Freezing one spin at a time: a lower bound for a C₁₂H₁₂ dianion with one square in the Hubbard model

The neutral parent is C₁₂H₁₂, with the SMILES [CH2]C(=C)C=C1C(=C)C=C1C([CH2])=C. Its 12 carbons, numbered in that order, have one π orbital each, and the 12 bonds are 1–2–3, 4–5–6–7, 8–9–10–11, 2–4, 5–9, 6–8 and 10–12. The Hamiltonian is H = −t Σ hᵢⱼ + U Σ nᵢ↑nᵢ↓, where hᵢⱼ = Σσ (c†ᵢσ cⱼσ + h.c.) hops along a bond. Here t = 1 and U = 6, so energies are in units of t.

We bound E₀, the lowest energy of this finite lattice model with 14 π electrons, from below using only 12×12 matrices.

Bounds are rounded outwards (lower ones down, upper ones up), unless marked “about”. Gaps and percentages come from the printed numbers.

The Hückel levels are ±2.423, ±1.773, ±1.525, ±0.675, ±0.452 and 0 (twice), so 14 free electrons close a shell below a gap of 0.452. Minimizing the one-body part and the interaction separately gives about −1.70. From above, the best determinant found, with Sᶻ = 1, gives 6.340 and a Lanczos vector of spin 2 over 627,264 determinants gives E₀ ≤ 4.832, a correlation energy of 1.508.

Every multiplet has a state with seven electrons of each spin. Write H = H↑ + H↓, where H↑ has the up spins' one-body terms and half of the interaction. The down electrons don't move in H↑ (a Falicov–Kimball model), so its minimum is found by freezing them on seven atoms, raising those by 3, and filling the lowest seven levels. H↓ has the same minimum. There are 792 patterns, in 428 symmetry classes, and all were bounded in interval arithmetic in 0.03 s. These are the lowest eight and the highest two. A bond is cut if just one of its ends holds a frozen electron.

frozen on | equivalent patterns | bonds cut | moving electrons there | energy ≥
{2, 5, 6, 7, 8, 9, 10} | 1 | 6 | 2.33 | 1.3645
{2, 4, 5, 6, 8, 9, 10} | 1 | 5 | 2.30 | 1.3945
{2, 5, 6, 8, 9, 10, 11} | 2 | 6 | 2.30 | 1.4148
{2, 4, 5, 6, 7, 8, 10} | 1 | 7 | 2.34 | 1.4204
{2, 4, 5, 7, 8, 9, 10} | 1 | 7 | 2.34 | 1.4961
{2, 4, 5, 6, 9, 10, 11} | 2 | 6 | 2.31 | 1.5079
{1, 2, 4, 5, 6, 9, 10} | 2 | 6 | 2.30 | 1.5704
{1, 2, 3, 4, 5, 6, 10} | 1 | 6 | 2.31 | 1.5785
{1, 3, 5, 7, 8, 11, 12} | 1 | 10 | 2.64 | 3.2735
{1, 3, 4, 7, 8, 11, 12} | 1 | 9 | 2.67 | 3.3839

With {2, 5, 6, 7, 8, 9, 10} frozen, the filled levels are −0.903, −0.611, −0.229, 0 (twice), 0.954 and 2.152, and the next is 3.091. Before rounding, the filled levels add up to the table's first energy, so E₀ ≥ 2×1.3645 = 2.7290. That closes 68% of the distance from −1.70 to the upper bound and leaves 139% of the correlation energy.

Nothing yet makes the frozen and the moving electrons share one density, as the two spins do at Sᶻ = 0 in any multiplet. Adding Σ wᵢ(nᵢ↑ − nᵢ↓) to H↑ and subtracting it from H↓ leaves H unchanged, and keeps the halves mirror images. A moving electron now pays wᵢ and a frozen one −wᵢ. The table gives mean densities per spin and atom for the pattern above, each rounded on its own, and tuned values of w, with w₁ = 0.

equivalent atoms | frozen | moving | trial state | w
1, 3 | 0 | 0.94 | 0.54 | 0
2 | 1 | 0.17 | 0.59 | −0.24
4 | 0 | 0.90 | 0.62 | −0.12
5 | 1 | 0.22 | 0.63 | −0.15
6 | 1 | 0.51 | 0.61 | −0.16
7 | 1 | 0.38 | 0.56 | −0.03
8 | 1 | 0.24 | 0.61 | −0.05
9 | 1 | 0.54 | 0.64 | −0.15
10 | 1 | 0.26 | 0.59 | −0.23
11, 12 | 0 | 0.95 | 0.54 | 0

lowest patterns now | bonds cut | filled levels' sum ≥ | Σw over the pattern | energy ≥
{1, 4, 5, 8, 10, 11, 12} | 7 | 1.3558 | −0.55 | 1.9058
{2, 4, 5, 8, 10, 11, 12} | 7 | 1.1170 | −0.79 | 1.9070
{2, 6, 7, 8, 10, 11, 12} | 6 | 1.2033 | −0.71 | 1.9133
{1, 2, 3, 6, 7, 9, 11} | 7 | 1.3370 | −0.58 | 1.9170
{1, 5, 6, 7, 10, 11, 12} | 5 | 1.3482 | −0.57 | 1.9182
{1, 2, 3, 4, 5, 8, 11} | 5 | 1.3587 | −0.56 | 1.9187

So E₀ ≥ 2×1.9058 = 3.8116, and the gap shrinks by 51%, to 68% of the correlation energy. For other U and electron numbers N the same steps give:

U | N | a lowest pattern at w = 0 | bonds cut | E₀ ≥ | with tuned w | E₀ ≤ (determinant)
−4 | 14 | {1, 3, 4, 6, 9, 11, 12} | 12 | −35.569 | −35.156 | −33.402
0.5 | 14 | {2, 5, 6, 7, 8, 9, 10} | 6 | −11.995 | −11.667 | −11.577
2 | 14 | {2, 5, 6, 7, 8, 9, 10} | 6 | −7.404 | −6.538 | −5.472
4 | 14 | {2, 5, 6, 7, 8, 9, 10} | 6 | −2.086 | −1.061 | 0.974
8 | 14 | {2, 5, 6, 7, 8, 9, 10} | 6 | 7.267 | 8.307 | 11.029
16 | 14 | {2, 4, 5, 6, 8, 9, 10} | 5 | 24.114 | 24.883 | 27.604
6 | 12 | {1, 3, 4, 6, 9, 10} | 11 | −5.766 | −5.766 | −3.812
6 | 16 | {1, 2, 4, 5, 6, 8, 9, 10} | 4 | 13.262 | 14.606 | 16.878